Sums of squares for a spin-½ chain with YXY, XZ and ZZ terms

Each site n ∈ ℤ has a spin ½, with Pauli matrices Xₙ, Yₙ, Zₙ, and

H = Σₙ [YₙXₙ₊₁Yₙ₊₂ − 0.5 (XₙZₙ₊₁ + ZₙZₙ₊₁)].

Bound the ground-state energy per site, e, by writing H as a constant plus squares.

Bounds are rounded outwards (lower ones down, upper ones up). Gaps come from the printed numbers.

Term by term, e ≥ −2. Anticommuting terms do better: (Y₁X₂Y₃ − 0.5X₃Z₄ − 0.5Z₃Z₄)² = 1.5, so e ≥ −√1.5 ≥ −1.225.

A square A†A has a nonnegative mean, and a Pauli string's lies in [−1, 1]. Write ≃ for equality once summed over translates.
A = 10Y₃ + 8Y₁X₂ − 2iX₂X₃ − 4iX₃Z₄ + 3iZ₃Z₄ has A†A = 193 − 40X₂Z₃ − 60X₃Z₄ − 80Z₃Z₄ + 16X₂Z₄ + 160Y₁X₂Y₃ ≃ 193 − 100X₁Z₂ − 80Z₁Z₂ + 16X₁Z₃ + 160Y₁X₂Y₃.
B = 11 − 2X₁Z₂ − 5Z₁Z₂ − 2X₁Z₃ + 9Y₂X₃Y₄ has B†B = 235 − 44X₁Z₂ − 110Z₁Z₂ + 8Z₂Z₃ − 44X₁Z₃ + 198Y₂X₃Y₄ ≃ 235 − 44X₁Z₂ − 102Z₁Z₂ − 44X₁Z₃ + 198Y₁X₂Y₃.
The summand of H is then ≃ 0.00434 A†A + 0.0015 B†B − 1.19012 + 0.0002 Z₁Z₂ − 0.00344 X₁Z₃ + 0.0086 Y₁X₂Y₃, so e ≥ −1.19012 − 0.0002 − 0.00344 − 0.0086 = −1.20236.

Matrix-product states of bond dimension χ give e ≤ −0.787 (χ = 2), −1.017 (χ = 4), −1.103 (χ = 8) and −1.105 (χ = 16 to 32). From its unrounded means, the best has ⟨A†A⟩ = 13.6 and ⟨B†B⟩ = 22. With their weights these contribute 0.059 + 0.033 = 0.092 to its excess of about 0.097 over −1.20236, and the leftover strings the rest. The best product state found has −0.604, which puts the correlation energy at about 0.501. Gaps to −1.105 below are fractions of that.

A semidefinite program finds the best squares built from all strings, of limited length, in a window of sites, with leftover terms of H bounded by their size:

most factors | most sites spanned | window | strings | e ≥ | gap | time
1 | 1 | 4 | 13 | −1.708 | 120% | 0.01 s
1 | 1 | 12 | 37 | −1.708 | 120% | 0.02 s
2 | 2 | 4 | 40 | −1.200 | 19% | 0.03 s
2 | 2 | 10 | 112 | −1.187 | 16% | 0.3 s
2 | 3 | 6 | 100 | −1.168 | 13% | 0.2 s
3 | 3 | 4 | 112 | −1.177 | 14% | 0.1 s
3 | 3 | 6 | 208 | −1.148 | 8.6% | 2 s
2 | 3 | 10 | 184 | −1.154 | 9.8% | 2 s

So −1.148 ≤ e ≤ −1.105. The lower bound comes from the row (3, 3, 6), by a separate certificate that is not printed. The row (2, 3, 6) falls from −1.168 to −1.182 when the squares may not use Yₙ anywhere, −1.177 without XₙYₙ₊₁, −1.174 without XₙXₙ₊₁, −1.174 without YₙZₙ₊₁, −1.174 without XₙZₙ₊₁, −1.174 without YₙYₙ₊₁, −1.173 without ZₙYₙ₊₁ and −1.172 without YₙXₙ₊₂. Other strings, which it uses no more than these, were not tested.

uncertified mean | best row's optimum | trial state
YₙXₙ₊₁Yₙ₊₂ | −0.861 | −0.891
XₙZₙ₊₁ | 0.119 | 0.168
ZₙZₙ₊₁ | 0.453 | 0.262
XₙZₙ₊₂ | −0.004 | 0.056